Cutting an 11-site piece of the square lattice into fragments: lower bounds in the Hubbard model

The sites, with one orbital each, lie on a square grid:

 1   2
 3   4   5
     6   7   8
         9  10  11

The 13 nearest-neighbour bonds are 1–2, 3–4–5, 6–7–8, 9–10–11, 1–3, 2–4, 4–6, 5–7, 7–9 and 8–10. The Hamiltonian is H = −t Σ hᵢⱼ + U Σ nᵢ↑nᵢ↓, where hᵢⱼ = Σσ (c†ᵢσ cⱼσ + h.c.) hops along a bond. Here t = 1 and U = 6, so energies are in units of t.

We bound E₀, the lowest energy of this finite lattice model with nine electrons, using interacting pieces of at most six sites.

Bounds are rounded outwards (lower ones down, upper ones up), unless marked “about”. Gaps and percentages come from the printed numbers.

From above, the best determinant found gives −5.916 and a Lanczos vector of spin 1/2 over 152,460 determinants gives E₀ ≤ −7.156, with a hopping energy of −9.42. For a lower bound, put xᵢ = nᵢ − 1 and qᵢ = xᵢ²/2. Since Σxᵢ = −2, the on-site terms equal 6Σqᵢ − 6, and any multiple μ(Σxᵢ + 2) can be subtracted. If H is cut into pieces, E₀ is at least the sum of their lowest eigenvalues, each taken over all electron numbers N and spins S (Anderson's bound).

Start with the stars (a site and its neighbours). A piece that lies inside a larger one is dropped. Each term is shared equally among those of the 10 pieces that contain it. Here μ = −1.8, which leaves a constant of −2.4. Like pieces share a row.

piece | how many | N, S | energy ≥
−0.5(h₁₂ + h₁₃) + 2(q₁ + q₂ + q₃) + 0.6(x₁ + x₂ + x₃) | 1 | 3, 1/2 | −0.619
−0.5(h₁₂ + h₂₄) + 2(q₁ + q₂) + 1.2q₄ + 0.6(x₁ + x₂) + 0.36x₄ | 4 | 2, 0 | −0.680
−0.5(h₂₄ + h₃₄ + h₄₅ + h₄₆) + 2(q₂ + q₃ + q₅ + q₆) + 1.2q₄ + 0.6(x₂ + x₃ + x₅ + x₆) + 0.36x₄ | 2 | 4, 0 | −1.131
−0.5(h₄₅ + h₅₇) + 1.2(q₄ + q₇) + 2q₅ + 0.36(x₄ + x₇) + 0.6x₅ | 2 | 2, 0 | −0.757
−0.5(h₈,₁₀ + h₉,₁₀) − h₁₀,₁₁ + 2(q₈ + q₉ + q₁₀) + 6q₁₁ + 0.6(x₈ + x₉ + x₁₀) + 1.8x₁₁ | 1 | 4, 1 | −1.153

So E₀ ≥ −2.4 − 0.619 − 4×0.680 − 2×1.131 − 2×0.757 − 1.153 = −10.668. The pieces' ground states disagree: ⟨h₈,₁₀⟩ is 0.66 in {8, 9, 10, 11} but 1.23 in {7, 8, 10} (the symmetry-averaged trial state has 0.68), and ⟨q₈⟩ is 0.034 in {8, 9, 10, 11} but 0.190 in {7, 8, 10} (the trial state has 0.086). Moving a little of a term to the piece where it contributes the higher energy raises the sum.

The next table tunes the shares, then adds a free-electron piece that spans the whole graph (its minimum is −Σ|one-electron levels|), and then lets overlapping pieces trade terms Sᵢ·Sⱼ, xᵢxⱼ and longer hops that cancel in the sum. Each entry has its own tuned μ. A linking piece is a bond that those rings miss, with its neighbours if that makes at most six.

pieces | how many | sites in each | equal | tuned | free piece | trades | gap/hopping energy | seconds
bonds | 13 | 2 | −14.932 | −14.612 | −11.112 | −11.112 | 42% | 0.5
stars | 10 | 3–5 | −10.661 | −8.968 | −8.968 | −8.841 | 18% | 1.9
connected triples | 22 | 3 | −11.828 | −11.339 | −10.394 | −9.998 | 30% | 2.2
squares with linking pieces | 4 | 4 | −8.567 | −8.264 | −8.264 | −8.202 | 11% | 0.7
connected sets of four | 30 | 4 | −10.812 | −8.264 | −8.264 | −8.199 | 11% | 4.9
bonds with all their neighbours | 5 | 5–6 | −8.419 | −7.689 | −7.689 | −7.602 | 4.7% | 18

For the bonds with all their neighbours, the three steps remove 58%, 0% and 7% of the equal shares' gap. Without the free piece, the tuned bonds do worse than simply dropping U, which gives about −12.77.

Here is a whole certificate on the bonds with all their neighbours, with the shares from the column “tuned” rounded. Here μ = −1.95, which leaves a constant of −2.1. One piece is left with no terms. A piece's slack is its mean in the trial state less its bound.

piece | copies | N, S | energy ≥ | slack
−(h₁₂ + h₁₃) − 0.95(h₂₄ + h₃₄) − 0.35(h₄₅ + h₄₆) + 6q₁ + 5.9(q₂ + q₃) + 3.85q₄ + 0.7(q₅ + q₆) + 1.95(x₁ + x₂ + x₃) + 1.3x₄ + 0.15(x₅ + x₆) | 1 | 5, 1/2 | −1.935 | 0.123
−0.05(h₂₄ + h₃₄ + h₅₇ + h₆₇) − 0.1(h₄₅ + h₄₆) + 0.1(q₂ + q₃) + 0.45q₄ + 0.5(q₅ + q₆) + 0.15q₇ + 0.15(x₄ + x₅ + x₆) + 0.05x₇ | 1 | 6, 1 | −0.181 | 0.044
−0.55(h₄₅ + h₄₆) − 0.95(h₅₇ + h₆₇) − 0.4(h₇₈ + h₇₉) + 1.7q₄ + 4.8(q₅ + q₆) + 4.4q₇ + 1.05(q₈ + q₉) + 0.5x₄ + 1.65(x₅ + x₆) + 1.3x₇ + 0.3(x₈ + x₉) | 1 | 5, 1/2 | −1.639 | 0.269
−0.6(h₇₈ + h₇₉) − (h₈,₁₀ + h₉,₁₀ + h₁₀,₁₁) + 1.45q₇ + 4.95(q₈ + q₉) + 6(q₁₀ + q₁₁) + 0.6x₇ + 1.65(x₈ + x₉) + 1.95(x₁₀ + x₁₁) | 1 | 4, 0 | −1.862 | 0.125

So E₀ ≥ −2.1 − 1.935 − 0.181 − 1.639 − 1.862 = −7.717. The slacks add up to 0.561, which is this certificate's gap, and 48% of that lies in the piece on {4, 5, 6, 7, 8, 9}. The best entry in the table of all the cuts gives −7.602 ≤ E₀ ≤ −7.156.